Ten strictly correlated electrons in a Gaussian dot with a dome-shaped core

In the continuous plane, ten electrons have a density ρ that is the sum of a part ∝ (1 − r²/4) for r < 2, holding 2, and a part ∝ exp(−r²/4), holding 8. Pairs at distance d repel with w = 1/d. V is the least mean repulsion of any plan, a joint distribution of the 10 positions with density ρ.

Bounds on V are rounded outwards (lower ones down, upper ones up), and percentages come from the printed numbers unless stated otherwise.

A first bound uses only ∫r²ρ = 2·(4/3) + 8·4 = 104/3. As Σ_{i<j} d² = 10Σ|r_i|² − |Σr_i|², the mean d² of the 45 pairs is at most (2/9)·(104/3) ≈ 7.70, and since w is falling and convex in d², V is at least 45 times w at that d²: V ≥ 16.2.

Upper bounds. The mean number N(r) within r is 1, 2, … at r = 0.590, 0.855, 1.08, 1.28, 1.49, 1.71, 1.98, 2.35, 2.88. Cut ρ into 2000 thin annuli of equal weight, deal them into 200 equally likely configurations, optimize each one's angles and rotate it at random. Placing electrons at N(r) = t, 1 + t, 2 + t, … for 0 < t < 1 gives V ≤ 21.8737, the zigzag t, 2 − t, 2 + t, 4 − t, 4 + t, … gives 21.7980, and annealing the deal gives 21.7727 (7 s).

Lower bounds. Suppose w ≥ g = u(r) + u(r′) + Σ_{l≤L} K_l(r, r′) cos lθ at all radii and mutual angles θ, where each kernel K_l is positive semidefinite. Summed over all pairs and self-pairs, its term is a sum of squared multipole moments, which average at least those of ρ (zero for l > 0). So V ≥ 9∫ρu + ½∬ρρK₀ − ½Σ∫ρK_l(r, r). A semidefinite program finds g in 18 radial splines, and interval arithmetic checks it everywhere, lowering it slightly where needed. Gaps to the best plan are relative to its repulsion:
L | unknowns | V ≥ | gap | time | g at r = r′ = 1.5
0 | 171 | 16.0245 | 26% | 5 s | 0.333
1 | 342 | 20.0345 | 8.0% | 8 s | 0.468 + 0.190 cos θ
2 | 513 | 21.2714 | 2.3% | 9 s | 0.543 + 0.291 cos θ + 0.081 cos 2θ
3 | 684 | 21.6614 | 0.51% | 11 s | 0.591 + 0.365 cos θ + 0.134 cos 2θ + 0.040 cos 3θ
4 | 855 | 21.7457 | 0.12% | 13 s | 0.614 + 0.399 cos θ + 0.163 cos 2θ + 0.059 cos 3θ + 0.014 cos 4θ
6 | 1197 | 21.7505 | 0.10% | 16 s | 0.623 + 0.413 cos θ + 0.174 cos 2θ + 0.067 cos 3θ + 0.020 cos 4θ + 0.003 cos 5θ
8 | 1539 | 21.7520 | 0.095% | 22 s | 0.622 + 0.412 cos θ + 0.172 cos 2θ + 0.067 cos 3θ + 0.020 cos 4θ + 0.003 cos 5θ + 0.001 cos 8θ
Terms of g under 0.0005 in size are left out.

So 21.7520 ≤ V ≤ 21.7727. What follows is uncertified. In the best plan, multipole fluctuations account for 2% of the unrounded gap (l = 0), 13% (l = 1), 13% (l = 2), 5% (l = 3), 2% (l = 4) and 3% (l = 5). The rest is any other l, w − g on the plan's pairs, and discretization.

The bound's derivative approximates the Kantorovich potential v = δV/δρ; a trap −v would balance the repulsion. The last three columns are averages over the best plan, for an electron at r and for the count within r:
r | N(r) | ρ | v − v(3.8) | r² × outward force | distance to nearest neighbour | count's variance
0.26 | 0.20 | 0.94 | 4.38 | 0.03 | 1.1 | 0.16
0.45 | 0.59 | 0.91 | 4.24 | 0.16 | 1.1 | 0.24
0.75 | 1.57 | 0.83 | 3.90 | 0.76 | 1.1 | 0.25
0.98 | 2.55 | 0.74 | 3.55 | 1.53 | 1.1 | 0.34
1.2 | 3.60 | 0.65 | 3.17 | 2.56 | 1.2 | 0.24
1.4 | 4.58 | 0.55 | 2.81 | 3.65 | 1.2 | 0.63
1.6 | 5.52 | 0.45 | 2.45 | 4.58 | 1.2 | 0.41
1.8 | 6.37 | 0.34 | 2.11 | 5.42 | 1.3 | 0.32
2.1 | 7.34 | 0.21 | 1.64 | 6.39 | 1.4 | 0.53
2.5 | 8.32 | 0.13 | 1.11 | 7.50 | 1.7 | 0.22
3.2 | 9.38 | 0.049 | 0.422 | 8.42 | 2.2 | 0.24
3.8 | 9.78 | 0.017 | 0 | 8.77 | 2.6 | 0.17

How closely the rounded series for g follow w at r = r′ = 1.5:
θ | w | L = 1 | L = 2 | L = 4 | L = 8
15° | 2.554 | 0.652 | 0.894 | 1.189 | 1.227
30° | 1.288 | 0.633 | 0.836 | 1.034 | 1.052
45° | 0.871 | 0.602 | 0.749 | 0.840 | 0.845
60° | 0.667 | 0.563 | 0.648 | 0.666 | 0.666
75° | 0.548 | 0.517 | 0.548 | 0.541 | 0.545
90° | 0.471 | 0.468 | 0.462 | 0.465 | 0.471
105° | 0.420 | 0.419 | 0.398 | 0.418 | 0.420
120° | 0.385 | 0.373 | 0.357 | 0.385 | 0.385
150° | 0.345 | 0.303 | 0.331 | 0.343 | 0.343
180° | 0.333 | 0.278 | 0.333 | 0.333 | 0.333

Each program's dual is a relaxed pair distribution. In any plan 10 + 2⟨Σ_{i<j} cos lθ⟩ is a mean square, but these distributions need to keep it nonnegative only for l ≤ L:
l | L = 1 | L = 2 | L = 4 | L = 8 | plan
1 | 0.3 | 0.1 | 0.3 | 0.3 | 0.3
2 | −74 | 1.8 | 0.4 | 0.4 | 0.3
3 | 35 | −62 | 4 | 4 | 2.0
4 | 81 | 45 | 5 | 5 | 4
5 | −27 | 13 | −11 | 1.0 | 2.4
6 | −43 | 56 | 52 | 32 | 35

Some of the plan's configurations, as radii and angles from the outermost, with their repulsion before rounding:
2.8 at 0°, 2.8 at 134°, 2.2 at 283°, 2.2 at 211°, 1.3 at 37°, 1.3 at 97°, 1.1 at 328°, 1.1 at 167°, 0.92 at 247°, 0.19 at 66°: repulsion 21.8
3.2 at 0°, 2.7 at 146°, 2.2 at 283°, 1.9 at 217°, 1.5 at 42°, 1.4 at 101°, 1.2 at 335°, 0.98 at 169°, 0.80 at 257°, 0.32 at 55°: repulsion 21.9
3.3 at 0°, 2.7 at 159°, 2.0 at 290°, 1.8 at 225°, 1.6 at 48°, 1.5 at 108°, 1.1 at 344°, 0.97 at 173°, 0.70 at 264°, 0.41 at 66°: repulsion 21.9
3.8 at 0°, 2.5 at 164°, 2.1 at 289°, 1.7 at 51°, 1.7 at 227°, 1.5 at 111°, 1.2 at 347°, 0.85 at 173°, 0.69 at 274°, 0.49 at 59°: repulsion 21.8
3.2 at 0°, 2.9 at 179°, 1.8 at 300°, 1.7 at 59°, 1.7 at 238°, 1.7 at 121°, 1.1 at 359°, 1.0 at 180°, 0.56 at 274°, 0.55 at 85°: repulsion 21.9